Density-matrix conditions for 2-phenylbutadiene in the Hubbard model

The molecule is C₁₀H₁₀, with the SMILES C=CC(=C)c1ccccc1. Its 10 carbons, numbered in that order, have one π orbital each, and the 10 bonds are 1–2–3–4, 5–6–7–8–9–10, 3–5 and 5–10. The Hamiltonian is H = −t Σ hᵢⱼ + U Σ nᵢ↑nᵢ↓, where hᵢⱼ = Σσ (c†ᵢσ cⱼσ + h.c.) hops along a bond. Here t = 1 and U = 3, so energies are in units of t.

We bound E₀, the lowest energy of this finite lattice model with 10 π electrons and any spin, by minimizing ⟨H⟩ under conditions that every two-electron density matrix obeys. The dual solutions are verified in interval arithmetic.

Bounds are rounded outwards (lower ones down, upper ones up, after a tiny safety margin that can shift even round values). Gaps, gains and their percentages come from the printed numbers.

The Hückel levels are ±2.214, ±1.675, ±1 (twice) and ±0.539, so 10 free electrons close a shell below a gap of 1.078. The best determinant found, which breaks spin symmetry with |n↑ − n↓| up to 0.80, gives E₀ ≤ −5.916 and a Lanczos vector of spin 0 over 63,504 determinants gives E₀ ≤ −7.100, a correlation energy of 1.184.

Averaged over spin rotations and the symmetry (6↔10, 7↔9), the one- and two-electron density matrices have 1526 distinct entries, which fix ⟨H⟩ and are tied by ⟨Σnᵢ⟩ = 10 and ⟨c†c(Σnᵢ − 10)⟩ = 0. Condition D asks for ⟨A†A⟩ ≥ 0 for every combination A of products cc, which gives blocks of 55 singlet and 45 triplet pairs. Alone, it lets all 45 electron pairs take the ground state of two electrons with the one-body terms divided by 9. That energy is at least −0.4461 for a singlet and −0.4322 for a triplet, so E₀ ≥ 45×(−0.4461) = −20.0745. This puts 8.38 electrons in one orbital.

Q does the same for c†c†, and G for c†c less a constant, with 100 charge and 100 spin operators. T1 and T2 ask for ⟨A†A + AA†⟩ ≥ 0 with A made of ccc or of c†cc, in which three-electron terms cancel. Here their terms lie on at most two atoms or on one of the 12 connected triples. Symmetry splits the blocks further.

conditions | largest block | seconds | E₀ ≥ | gap/correlation energy
DQ | 39 | 2.1 | −9.346 | 190%
DG | 68 | 5.7 | −7.390 | 24%
DQG | 68 | 6.6 | −7.339 | 20%
DQG + T1 | 76 | 8.3 | −7.245 | 12%
DQG + T2 terms within a bond | 68 | 6.7 | −7.339 | 20%
DQG + T2 terms on any two atoms | 188 | 11 | −7.232 | 11%
DQG + T1 + T2 | 236 | 20 | −7.168 | 5.7%

The optima found violate the missing conditions by these lowest eigenvalues, for A with a unit vector of coefficients over distinct products of spin orbitals.

optimum | Q (singlet, triplet) | G (charge, spin) | T1 (spin ½, 3/2) | T2 (spin ½, 3/2)
D | −3.7, −3.7 | −11, −34 | −3.0, −2.1 | −17, −16
DQ | imposed | −0.59, −0.59 | −0.12, −0.056 | −0.60, −0.49
DG | −0.061, −0.0094 | imposed | −0.029, −0.0056 | −0.038, −0.020
DQG | imposed | imposed | −0.010, −0.0041 | −0.019, −0.017
DQG + T1 | imposed | imposed | imposed | −0.018, −0.019

A most violated T2 operator at the DQG optimum has 25%, 70% and 5% of its weight on one, two and three atoms. Of the 0.171 that T1 and T2 gain together, T1 alone brings 55% and T2 within bonds 0%. Taking one block out of DQG lowers its unrounded bound by 0.277 for G's spin block, 0.156 for G's charge block, 0.039 for D's singlets and 0.039 for Q's singlets, and by under 0.001 for D's triplets or Q's triplets. Some of the uncertified optimal moments compare with the symmetry-averaged trial state's as follows.

moment | DQ | DQG | all five | trial state
⟨n₁↑n₁↓⟩ | 0.063 | 0.098 | 0.101 | 0.102
⟨n₂↑n₂↓⟩ | 0.063 | 0.121 | 0.126 | 0.127
⟨n₃↑n₃↓⟩ | 0.067 | 0.133 | 0.145 | 0.147
⟨n₄↑n₄↓⟩ | 0.067 | 0.092 | 0.098 | 0.102
⟨n₅↑n₅↓⟩ | 0.072 | 0.139 | 0.154 | 0.160
⟨h₁₂⟩ | 1.649 | 1.446 | 1.471 | 1.487
⟨h₂₃⟩ | 0.646 | 0.782 | 0.747 | 0.726
⟨h₃₄⟩ | 1.536 | 1.309 | 1.353 | 1.392
⟨h₃₅⟩ | 0.604 | 0.738 | 0.711 | 0.664
⟨h₅₆⟩ | 1.110 | 1.068 | 1.093 | 1.109
⟨S₁·S₂⟩ | −1.172 | −0.499 | −0.502 | −0.511
⟨S₂·S₃⟩ | −0.226 | −0.155 | −0.132 | −0.120
⟨S₃·S₄⟩ | −1.031 | −0.420 | −0.430 | −0.444
⟨S₃·S₅⟩ | −0.191 | −0.132 | −0.109 | −0.086
natural occupation 4 | 1.887 | 1.828 | 1.829 | 1.839
natural occupation 5 | 1.887 | 1.694 | 1.705 | 1.732
natural occupation 6 | 0.113 | 0.306 | 0.295 | 0.268
natural occupation 7 | 0.113 | 0.172 | 0.172 | 0.161

As U varies, the first three rungs give these lower bounds.

U | best determinant | trial spin | E₀ ≤ | DQ | DG | DQG | last gap/correlation energy
−4 | −24.658 | 0 | −25.902 | −180.001 | −26.331 | −26.255 | 28%
1 | −10.357 | 0 | −10.554 | −11.160 | −10.593 | −10.584 | 15%
2 | −7.881 | 0 | −8.640 | −10.120 | −8.787 | −8.757 | 15%
4 | −4.658 | 0 | −5.902 | −8.727 | −6.318 | −6.255 | 28%
8 | −2.454 | 0 | −3.332 | −7.054 | −3.900 | −3.846 | 59%
16 | −1.244 | 0 | −1.730 | −5.275 | −2.170 | −2.143 | 85%